Local energies of the spin-(1, ½) Ising bond-alternating chain with a field along x

Each cell n ∈ ℤ has spins aₙ and bₙ of lengths 1 and ½ (ħ = 1), and

H = Σₙ [−aᶻₙbᶻₙ + bᶻₙaᶻₙ₊₁ − 0.75 (aˣₙ + bˣₙ)].

Bound the ground-state energy per cell, e, by Barta's inequality with Jastrow functions.

Bounds are rounded outwards (lower ones down, upper ones and ⟨H⟩ up), but a fraction's decimal after ≈ is rounded to the nearest. Gaps come from the printed bounds.

No off-diagonal element in the z basis is positive. The ground state is then nonnegative, so for any ψ > 0, e is an average of the local energy Hψ/ψ per cell over configurations, and at least its minimum. For spins of length s and z component m, put ψ = φ Π √binomial(2s, s + m). A step from m to m ± 1 then contributes s ∓ m in place of a square root. A pattern lists the sites in the order a₁, b₁, a₂, … and repeats. In patterns, +, 0 and − are m = 1, 0 and −1.

For φ = 1 the local energy is −1.125 on +↑, −1.625 on +↑0↓, −2.125 on +↑−↓ and −0.625 on +↓0↑, and a search of all patterns finds nothing lower than −2.125.

For φ = Πₙ u^((aᶻₙ)²), lowering aᶻₙ multiplies φ by u^(−2aᶻₙ + 1); lowering bᶻₙ, by 1 (with the values before the move).

pattern | local energy | at u = 9/5
+↑ | −0.375 − 0.75u⁻¹ | −0.7917
0↑ | −0.375 − 0.75u | −1.7250
+↑0↑ | −0.375 − 0.375(u⁻¹ + u) | −1.2583
+↑0↓ | −0.875 − 0.375(u⁻¹ + u) | −1.7583
+↑−↓ | −1.375 − 0.75u⁻¹ | −1.7917

Each piece of the local energy depends on at most two consecutive spins, so a configuration is a path through overlapping words, and the lowest is a cycle. The table shows a few, including the lowest from a search of them all, the pattern +↑−↓, so e ≥ −43/24 ≈ −1.7917.

For φ = Πₙ u^((aᶻₙ)²) v^(2 aᶻₙbᶻₙ) w^(2 bᶻₙaᶻₙ₊₁), lowering aᶻₙ multiplies φ by u^(−2aᶻₙ + 1) v^(−2bᶻₙ) w^(−2bᶻₙ₋₁); lowering bᶻₙ, by v^(−2aᶻₙ) w^(−2aᶻₙ₊₁).

pattern | local energy | at u = 6/5, v = 4/3, w = 3/4
+↑ | −0.75u⁻¹v⁻¹w⁻¹ − 0.375v⁻²w⁻² | −1.0000
+↓ | −0.75u⁻¹vw − 0.375v²w² | −1.0000
0↑ | −0.375 − 0.375(uv⁻¹w⁻¹ + uvw) | −1.2750
+↑+↓ | −0.375(u⁻¹v⁻¹w + u⁻¹vw⁻¹) − 0.1875(v⁻²w⁻² + v²w²) | −1.1063
+↑0↓ | −0.5 − 0.375u⁻¹v⁻¹w − 0.1875(v⁻² + w² + uv⁻¹w + uvw⁻¹) | −1.4133
+↑−↓ | −1 − 0.75u⁻¹v⁻¹w − 0.375v⁻²w² | −1.4702
+↓−↑ | 1 − 0.75u⁻¹vw⁻¹ − 0.375v²w⁻² | −1.2963
0↑0↓ | −0.375 − 0.375(uv⁻¹w + uvw⁻¹) | −1.4281

With words of three spins, the search finds no cycle below the pattern +↑−↓, so e ≥ −3011/2048 ≈ −1.4702.

A matrix-product state of bond dimension 32 gives e ≤ −1.349. Each row below optimizes one factor for every product of z components of its type and of even degree. Distances count places in the order above. The factors printed above were simplified, so a row of the same type can do better. A gap is the distance to −1.349 as a fraction of |e| ≈ 1.349.

products | factors | e ≥ | gap | some lowest patterns | ⟨H⟩ in ψ | time
one site | 1 | −1.777 | 32% | 0↓, +↑−↓ | −0.999 | 0.01 s
pairs, distance ≤ 1 | 3 | −1.448 | 7.3% | +↑−↓, +↓−↑, 0↑0↓ | −1.312 | 0.01 s
pairs, distance ≤ 2 | 5 | −1.406 | 4.2% | +↑0↓, +↑−↓, 0↑−↓ | −1.324 | 0.01 s
pairs, distance ≤ 3 | 7 | −1.401 | 3.9% | +↑0↓, +↑−↑, +↑−↓ | −1.324 | 0.01 s
pairs, distance ≤ 4 | 9 | −1.396 | 3.5% | +↑0↓, +↑−↑, +↑−↓ | −1.326 | 0.06 s
pairs, distance ≤ 5 | 11 | −1.395 | 3.4% | +↑0↓, +↑−↑, +↑−↓ | not computed | 0.2 s
degree ≤ 4, distance ≤ 2 | 9 | −1.383 | 2.5% | 0↑, 0↓, +↑0↓ | −1.331 | 0.02 s
degree ≤ 4, distance ≤ 3 | 19 | −1.372 | 1.7% | +↑, +↓, 0↑ | −1.337 | 0.08 s

So local energies and that state give −1.372 ≤ e ≤ −1.349. The lower bound comes from the optimized factors of the row “degree ≤ 4, distance ≤ 3”, by a separate certificate that is not printed. For comparison, locally translation-invariant density matrices on five spins give e ≥ −1.362 (0.1 s), a gap of 0.013, which is 1.8 times narrower than the 0.023 of local energies. Altogether, with those density matrices, −1.362 ≤ e ≤ −1.349.